A lower bound worked in full for ClNS, (4e, 4o)

The model geometry is Cs, with these bond lengths in Å: N–S 1.55; N–Cl 1.79. Angle: Cl–N–S 117°. H is the Coulomb Hamiltonian of 4 electrons in the 4 natural orbitals of a ¹A′ CASSCF/cc-pVDZ solution, with 18 inner orbitals (15 a′, 3 a″) kept full.

Orbitals (Cs labels; main atomic weights):
1 (a′): σ(N–S); N 2p 55%, S 3p 38%
2 (a″): π(N–S); N 2p 50%, S 3p 49%
3 (a″): π*(N–S); S 3p 49%, N 2p 48%
4 (a′): σ*(N–S); S 3p 46%, N 2p 25%

With E_pq = Σ_σ a†_pσ a_qσ, and leaving out the constant energy of the nuclei and inner orbitals, H = Σ h_pq E_pq + ½ Σ (pq|rs)(E_pq E_rs − δ_qr E_ps). The integrals below, rounded to whole millihartrees (mEh), define this finite model, whose lower bounds say nothing about the continuum. Those not related to them by permutation symmetry are zero.
h₁₁ = −2314, h₂₂ = −1896, h₃₃ = −1668, h₄₄ = −1490, h₁₄ = −218, h₂₃ = −200
(11|11) = 632, (22|22) = 458, (33|33) = 497, (44|44) = 623, (11|22) = 482, (11|33) = 488, (11|44) = 608, (22|33) = 465, (22|44) = 485, (33|44) = 503
(12|12) = 33, (13|13) = 17, (14|14) = 160, (23|23) = 156, (24|24) = 27, (34|34) = 34
(11|14) = 106, (11|23) = 80, (12|13) = 10, (12|24) = 1, (12|34) = 28, (13|24) = 15, (13|34) = 11, (14|22) = 55, (14|23) = 124, (14|33) = 74, (14|44) = 95, (22|23) = 55, (23|33) = 74, (23|44) = 65, (24|34) = 1

Enclose its lowest singlet energy E by a trial state and a certificate short enough to check.

Energy bounds are rounded outwards (lower ones down, upper ones up), and floors on eigenvalues and the certificate's constant are rounded down. Gaps come from the printed energies.

The determinant Φ with occupations |2200⟩ has E₀ = 2h₁₁ + 2h₂₂ + (11|11) + (22|22) + 4(11|22) − 2(12|12) = −5468. These orthogonal functions have its spin:
E₃₂²Φ/2, with coupling to Φ (23|23) = 156, lies −2h₂₂ + 2h₃₃ − (22|22) + (33|33) − 4(11|22) + 4(11|33) + 2(12|12) − 2(13|13) = 551 above it
E₃₂E₄₁Φ, with squared norm 4 and coupling to Φ −2(13|24) + 4(14|23) = 466
E₄₁²Φ/2, with coupling to Φ (14|14) = 160
E₃₁²E₄₂²Φ/4, with coupling to Φ 0
On Φ and these, H − E₀ has the lower triangle [0; 156, 551; 466, 440, 5566; 160, 0, 440, 1663; 0, 160, 466, 156, 2216]. The coefficients 1, −0.22, −0.06, −0.08, 0.03 give E ≤ −5468 − 79.5148/1.0701 ≤ −5542.30. Full CI, which is numerically exact, gives E ≤ −5544.492, so the correlation energy E₀ − E is 76.492 mEh.

On 4 electrons, H is a sum over pairs of K = (h + h′)/3 + v, where h and h′ act on the pair's two electrons and v is their repulsion. A singlet has on average 3 singlet and 3 triplet pairs. Each costs at least K's lowest eigenvalue for its spin (the D condition). The normalized pair 11 has 2×(−2314)/3 + 632 = −910.7, and 12 has (−2314 − 1896)/3 + 482 ± 33. Here are K's blocks, as rounded lower triangles, each with a floor on its eigenvalues that was proved by exact elimination.
Singlet 11, 14, 22, 23, 33, 44: [−910.7; 47.1, −500.0; 33.0, 1.4, −806.0; 14.1, 43.0, −16.5, −567.0; 17.0, 15.6, 156.0, 10.4, −615.0; 160.0, 31.6, 27.0, 1.4, 34.0, −370.3] ≥ −963.8
Singlet 12, 13, 24, 34: [−888.3; 23.3, −822.3; −16.7, 152.0, −616.7; 139.0, 12.3, −0.7, −515.7] ≥ −947.3
Triplet 12, 13, 24, 34: [−954.3; 3.3, −856.3; 18.7, −96.0, −670.7; −109.0, 9.7, −2.7, −583.7] ≥ −986.2
Triplet 14, 23: [−820.0; 13.0, −879.0] ≥ −881.8
So E ≥ −3×963.8 − 3×986.2 = −5850.0, a gap of 399% of the correlation energy.

Holes give the Q condition. The full shell has the Fock elements F₁₁ = −2314 + 632 + 2×482 − 33 + 2×488 − 17 + 2×608 − 160 = 1264, F₂₂ = −1896 + 458 + 2×482 − 33 + 2×465 − 156 + 2×485 − 27 = 1210, F₃₃ = −1668 + 497 + 2×488 − 17 + 2×465 − 156 + 2×503 − 34 = 1534, F₄₄ = −1490 + 623 + 2×608 − 160 + 2×485 − 27 + 2×503 − 34 = 2104, F₁₄ = 229 and F₂₃ = 208, and the energy tr(h + F) = −1256. Its 4 holes have −F for h and the same repulsion, and form 3 singlet and 3 triplet pairs.
Singlet 11, 14, 22, 23, 33, 44: [−210.7; 42.0, −354.7; 33.0, 1.4, −348.7; 14.1, 43.0, −20.3, −293.7; 17.0, 15.6, 156.0, 6.6, −525.7; 160.0, 26.4, 27.0, 1.4, 34.0, −779.7] ≥ −824.8
Singlet 12, 13, 24, 34: [−309.7; 20.7, −427.7; −20.3, 152.0, −592.7; 139.0, 8.7, −3.3, −675.7] ≥ −722.7
Triplet 12, 13, 24, 34: [−375.7; 0.7, −461.7; 22.3, −96.0, −646.7; −109.0, 13.3, −5.3, −743.7] ≥ −774.4
Triplet 14, 23: [−674.7; 13.0, −605.7] ≥ −677.1
So E ≥ −1256 − 3×824.8 − 3×774.4 = −6053.6, a gap of 666%.

Subtracting squares first does better. Let γ_pq = ⟨E_pq⟩ and Γ_pq,rs = Σ_στ ⟨a†_pσ a†_qτ a_sτ a_rσ⟩ = Γ_qp,sr = Γ_rs,pq in a real state, so that ⟨H⟩ = Σ h_pq γ_pq + ½ Σ (pr|qs) Γ_pq,rs. ‖B‖² is ⟨B†B⟩ summed over any spin components, P†_pq = a†_p↑a†_q↓ + a†_q↑a†_p↓ (one term if p = q), and T†_pq creates a normalized triplet pair.
s₁ = ‖E₁₄ + 0.59E₂₃ + 0.26E₃₂ + 0.17E₄₁‖² = 0.0289γ₁₁ + 0.0676γ₂₂ + 0.3481γ₃₃ + γ₄₄ + 1.0289Γ₁₄,₄₁ + 0.4157Γ₂₃,₃₂ + 0.34Γ₁₁,₄₄ + 0.7206Γ₁₂,₄₃ + 1.2684Γ₁₃,₄₂ + 0.3068Γ₂₂,₃₃
s₂ = ‖T†₁₄‖² = 3 − 1.5γ₁₁ − 1.5γ₄₄ + 0.5Γ₁₄,₁₄ − 0.5Γ₁₄,₄₁
s₃ = ‖P†₁₁ + 0.77P†₂₂ + 0.23P†₃₃ + 0.13P†₄₄‖² = 1.6627 − γ₁₁ − 0.5929γ₂₂ − 0.0529γ₃₃ − 0.0169γ₄₄ + 0.5Γ₁₁,₁₁ + 0.29645Γ₂₂,₂₂ + 0.02645Γ₃₃,₃₃ + 0.00845Γ₄₄,₄₄ + 0.77Γ₁₁,₂₂ + 0.23Γ₁₁,₃₃ + 0.13Γ₁₁,₄₄ + 0.1771Γ₂₂,₃₃ + 0.1001Γ₂₂,₄₄ + 0.0299Γ₃₃,₄₄
s₄ = ‖P†₁₂ + 0.54P†₁₃ + 0.12P†₃₄ − 0.01P†₂₄‖² = 2.6122 − 1.2916γ₁₁ − 1.0001γ₂₂ − 0.306γ₃₃ − 0.0145γ₄₄ − 0.1096γ₁₄ − 1.0776γ₂₃ + Γ₁₂,₁₂ + Γ₁₂,₂₁ + 0.2916Γ₁₃,₁₃ + 0.2916Γ₁₃,₃₁ + 0.0001Γ₂₄,₂₄ + 0.0001Γ₂₄,₄₂ + 0.0144Γ₃₄,₃₄ + 0.0144Γ₃₄,₄₃ + 1.08Γ₁₂,₁₃ − 0.02Γ₁₂,₂₄ + 1.08Γ₁₂,₃₁ + 0.24Γ₁₂,₃₄ − 0.02Γ₁₂,₄₂ + 0.24Γ₁₂,₄₃ − 0.0108Γ₁₃,₂₄ + 0.1296Γ₁₃,₃₄ − 0.0108Γ₁₃,₄₂ + 0.1296Γ₁₃,₄₃ − 0.0024Γ₂₄,₃₄ − 0.0024Γ₂₄,₄₃
s₅ = ‖P†₁₁ + 0.24P†₁₄ + 0.11P†₄₄ + 0.05P†₂₃‖² = 1.1323 − 1.0576γ₁₁ − 0.0025γ₂₂ − 0.0025γ₃₃ − 0.0697γ₄₄ − 0.5328γ₁₄ + 0.5Γ₁₁,₁₁ + 0.0576Γ₁₄,₁₄ + 0.0576Γ₁₄,₄₁ + 0.0025Γ₂₃,₂₃ + 0.0025Γ₂₃,₃₂ + 0.00605Γ₄₄,₄₄ + 0.48Γ₁₁,₁₄ + 0.1Γ₁₁,₂₃ + 0.11Γ₁₁,₄₄ + 0.024Γ₁₄,₂₃ + 0.024Γ₁₄,₃₂ + 0.0528Γ₁₄,₄₄ + 0.011Γ₂₃,₄₄
s₆ = ‖P†₁₃ − 0.54P†₁₂ − 0.08P†₂₄ − 0.04P†₃₄‖² = 2.5992 − 1.2916γ₁₁ − 0.298γ₂₂ − 1.0016γ₃₃ − 0.008γ₄₄ − 0.0064γ₁₄ + 1.0736γ₂₃ + 0.2916Γ₁₂,₁₂ + 0.2916Γ₁₂,₂₁ + Γ₁₃,₁₃ + Γ₁₃,₃₁ + 0.0064Γ₂₄,₂₄ + 0.0064Γ₂₄,₄₂ + 0.0016Γ₃₄,₃₄ + 0.0016Γ₃₄,₄₃ − 1.08Γ₁₂,₁₃ + 0.0864Γ₁₂,₂₄ − 1.08Γ₁₂,₃₁ + 0.0432Γ₁₂,₃₄ + 0.0864Γ₁₂,₄₂ + 0.0432Γ₁₂,₄₃ − 0.16Γ₁₃,₂₄ − 0.08Γ₁₃,₃₄ − 0.16Γ₁₃,₄₂ − 0.08Γ₁₃,₄₃ + 0.0064Γ₂₄,₃₄ + 0.0064Γ₂₄,₄₃
s₇ = ‖P†₂₂ − 0.76P†₂₃ + 0.13P†₃₃ − 0.13P†₁₄‖² = 2.2059 − 0.0169γ₁₁ − 1.5776γ₂₂ − 0.5945γ₃₃ − 0.0169γ₄₄ + 1.7176γ₂₃ + 0.0169Γ₁₄,₁₄ + 0.0169Γ₁₄,₄₁ + 0.5Γ₂₂,₂₂ + 0.5776Γ₂₃,₂₃ + 0.5776Γ₂₃,₃₂ + 0.00845Γ₃₃,₃₃ − 0.26Γ₁₄,₂₂ + 0.1976Γ₁₄,₂₃ + 0.1976Γ₁₄,₃₂ − 0.0338Γ₁₄,₃₃ − 1.52Γ₂₂,₂₃ + 0.13Γ₂₂,₃₃ − 0.1976Γ₂₃,₃₃
s₈ = ‖E₂₃ − 0.64E₁₄ + 0.16E₃₂ + 0.04E₄₁‖² = 0.0016γ₁₁ + 0.0256γ₂₂ + γ₃₃ + 0.4096γ₄₄ + 0.4112Γ₁₄,₄₁ + 1.0256Γ₂₃,₃₂ − 0.0512Γ₁₁,₄₄ − 0.1248Γ₁₂,₄₃ − 1.2672Γ₁₃,₄₂ + 0.32Γ₂₂,₃₃
s₉ = ‖E₂₄ + 0.27E₁₃ + 0.03E₄₂‖² = 0.0009γ₂₂ + 0.0729γ₃₃ + γ₄₄ + 0.0729Γ₁₃,₃₁ + 1.0009Γ₂₄,₄₂ + 0.0162Γ₁₂,₃₄ + 0.54Γ₁₄,₃₂ + 0.06Γ₂₂,₄₄
s₁₀ = ‖P†₂₂ − 0.81P†₁₁ + 0.21P†₃₃ − 0.06P†₄₄‖² = 1.7038 − 0.6561γ₁₁ − γ₂₂ − 0.0441γ₃₃ − 0.0036γ₄₄ + 0.32805Γ₁₁,₁₁ + 0.5Γ₂₂,₂₂ + 0.02205Γ₃₃,₃₃ + 0.0018Γ₄₄,₄₄ − 0.81Γ₁₁,₂₂ − 0.1701Γ₁₁,₃₃ + 0.0486Γ₁₁,₄₄ + 0.21Γ₂₂,₃₃ − 0.06Γ₂₂,₄₄ − 0.0126Γ₃₃,₄₄

In ⟨H⟩ − 313.8s₁ − 121.1s₂ − 50s₃ − 54s₄ − 196s₅ − 38s₆ − 21s₇ − 62.6s₈ − 125.6s₉ − 10s₁₀, these coefficients change:
constant: −3×121.1 − 1.6627×50 − 2.6122×54 − 1.1323×196 − 2.5992×38 − 2.2059×21 − 1.7038×10 ≥ −971.56
γ₁₁: −2314 − 0.0289×313.8 + 1.5×121.1 + 50 + 1.2916×54 + 1.0576×196 + 1.2916×38 + 0.0169×21 − 0.0016×62.6 + 0.6561×10 ≈ −1758.49
γ₂₂: −1896 − 0.0676×313.8 + 0.5929×50 + 1.0001×54 + 0.0025×196 + 0.298×38 + 1.5776×21 − 0.0256×62.6 − 0.0009×125.6 + 10 ≈ −1780.33
γ₃₃: −1668 − 0.3481×313.8 + 0.0529×50 + 0.306×54 + 0.0025×196 + 1.0016×38 + 0.5945×21 − 62.6 − 0.0729×125.6 + 0.0441×10 ≈ −1778.34
γ₄₄: −1490 − 313.8 + 1.5×121.1 + 0.0169×50 + 0.0145×54 + 0.0697×196 + 0.008×38 + 0.0169×21 − 0.4096×62.6 − 125.6 + 0.0036×10 ≈ −1757.41
γ₁₄: −436 + 0.1096×54 + 0.5328×196 + 0.0064×38 ≈ −325.41
γ₂₃: −400 + 1.0776×54 − 1.0736×38 − 1.7176×21 ≈ −418.68
Γ₁₁,₁₁: 316 − 0.5×50 − 0.5×196 − 0.32805×10 ≈ 189.72
Γ₁₂,₁₂: 482 − 54 − 0.2916×38 ≈ 416.92
Γ₁₂,₂₁: 33 − 54 − 0.2916×38 ≈ −32.08
Γ₁₃,₁₃: 488 − 0.2916×54 − 38 ≈ 434.25
Γ₁₃,₃₁: 17 − 0.2916×54 − 38 − 0.0729×125.6 ≈ −45.9
Γ₁₄,₁₄: 608 − 0.5×121.1 − 0.0576×196 − 0.0169×21 ≈ 535.81
Γ₁₄,₄₁: 160 − 1.0289×313.8 + 0.5×121.1 − 0.0576×196 − 0.0169×21 − 0.4112×62.6 ≈ −139.7
Γ₂₂,₂₂: 229 − 0.29645×50 − 0.5×21 − 0.5×10 ≈ 198.68
Γ₂₃,₂₃: 465 − 0.0025×196 − 0.5776×21 ≈ 452.38
Γ₂₃,₃₂: 156 − 0.4157×313.8 − 0.0025×196 − 0.5776×21 − 1.0256×62.6 ≈ −51.27
Γ₂₄,₂₄: 485 − 0.0001×54 − 0.0064×38 ≈ 484.75
Γ₂₄,₄₂: 27 − 0.0001×54 − 0.0064×38 − 1.0009×125.6 ≈ −98.96
Γ₃₃,₃₃: 248.5 − 0.02645×50 − 0.00845×21 − 0.02205×10 ≈ 246.78
Γ₃₄,₃₄: 503 − 0.0144×54 − 0.0016×38 ≈ 502.16
Γ₃₄,₄₃: 34 − 0.0144×54 − 0.0016×38 ≈ 33.16
Γ₄₄,₄₄: 311.5 − 0.00845×50 − 0.00605×196 − 0.0018×10 ≈ 309.87
Γ₁₁,₁₄: 212 − 0.48×196 = 117.92
Γ₁₁,₂₂: 33 − 0.77×50 + 0.81×10 = 2.6
Γ₁₁,₂₃: 20 − 0.1×196 = 0.4
Γ₁₁,₃₃: 17 − 0.23×50 + 0.1701×10 ≈ 7.2
Γ₁₁,₄₄: 160 − 0.34×313.8 − 0.13×50 − 0.11×196 + 0.0512×62.6 − 0.0486×10 ≈ 27.97
Γ₁₂,₁₃: 160 − 1.08×54 + 1.08×38 = 142.72
Γ₁₂,₂₄: 2 + 0.02×54 − 0.0864×38 ≈ −0.2
Γ₁₂,₃₁: 20 − 1.08×54 + 1.08×38 = 2.72
Γ₁₂,₃₄: 30 − 0.24×54 − 0.0432×38 − 0.0162×125.6 ≈ 13.36
Γ₁₂,₄₂: 110 + 0.02×54 − 0.0864×38 ≈ 107.8
Γ₁₂,₄₃: 248 − 0.7206×313.8 − 0.24×54 − 0.0432×38 + 0.1248×62.6 ≈ 15.09
Γ₁₃,₂₄: 56 + 0.0108×54 + 0.16×38 ≈ 62.66
Γ₁₃,₃₄: 22 − 0.1296×54 + 0.08×38 ≈ 18.04
Γ₁₃,₄₂: 248 − 1.2684×313.8 + 0.0108×54 + 0.16×38 + 1.2672×62.6 ≈ −64.03
Γ₁₃,₄₃: 148 − 0.1296×54 + 0.08×38 ≈ 144.04
Γ₁₄,₂₂: 2 + 0.26×21 = 7.46
Γ₁₄,₂₃: 56 − 0.024×196 − 0.1976×21 ≈ 47.15
Γ₁₄,₃₂: 30 − 0.024×196 − 0.1976×21 − 0.54×125.6 ≈ −46.68
Γ₁₄,₃₃: 22 + 0.0338×21 ≈ 22.71
Γ₁₄,₄₄: 190 − 0.0528×196 ≈ 179.65
Γ₂₂,₂₃: 110 + 1.52×21 = 141.92
Γ₂₂,₃₃: 156 − 0.3068×313.8 − 0.1771×50 − 0.13×21 − 0.32×62.6 − 0.21×10 ≈ 26.01
Γ₂₂,₄₄: 27 − 0.1001×50 − 0.06×125.6 + 0.06×10 ≈ 15.06
Γ₂₃,₃₃: 148 + 0.1976×21 ≈ 152.15
Γ₂₃,₄₄: 2 − 0.011×196 ≈ −0.16
Γ₂₄,₃₄: 130 + 0.0024×54 − 0.0064×38 ≈ 129.89
Γ₂₄,₄₃: 2 + 0.0024×54 − 0.0064×38 ≈ 1.89
Γ₃₃,₄₄: 34 − 0.0299×50 + 0.0126×10 ≈ 32.63
Sharing each, unrounded, among its equal moments gives new integrals, and a new K.
Singlet 11, 14, 22, 23, 33, 44: [−792.89; 6.68, −775.86; 2.60, 5.28, −789.53; 0.28, 0.23, 1.67, −785.11; 7.20, 16.06, 26.01, 8.90, −692.00; 27.97, 50.33, 15.06, −0.11, 32.63, −551.86] ≥ −796.30
Singlet 12, 13, 24, 34: [−794.77; 2.94, −790.59; −0.44, −0.69, −793.46; 14.23, 26.81, −3.89, −643.26] ≥ −796.30
Triplet 12, 13, 24, 34: [−730.61; 0.22, −698.79; 0.23, 63.35, −595.53; −0.86, −8.77, −5.78, −709.58] ≥ −730.69
Triplet 14, 23: [−496.45; 46.91, −682.58] ≥ −693.74
So E ≥ −971.56 − 3×796.30 − 3×730.69 = −5552.53, a gap of 11%, and with the short trial state −5552.53 ≤ E ≤ −5542.30.

What each square buys, with the weights optimized afresh each time:
square | E ≥ with those up to it | E ≥ with all but it
s₁ | −5748 | −5737.5
s₂ | −5664.3 | −5648.5
s₃ | −5615.9 | −5607.5
s₄ | −5598.1 | −5612.3
s₅ | −5576.0 | −5582.9
s₆ | −5569.6 | −5569.3
s₇ | −5563.8 | −5566.3
s₈ | −5556.7 | −5557.2
s₉ | −5553.2 | −5556.7
s₁₀ | −5551.9 | −5553.2

A semidefinite program over all squares of aa, a†a† and a†a (DQG) certifies −5546.87 (a gap of 3.1%, in 0.02 s). Adding T1 and T2′, the sums of two squares of cubic operators whose three-electron terms cancel, gives −5544.615 (a gap of 0.16%, in 0.06 s).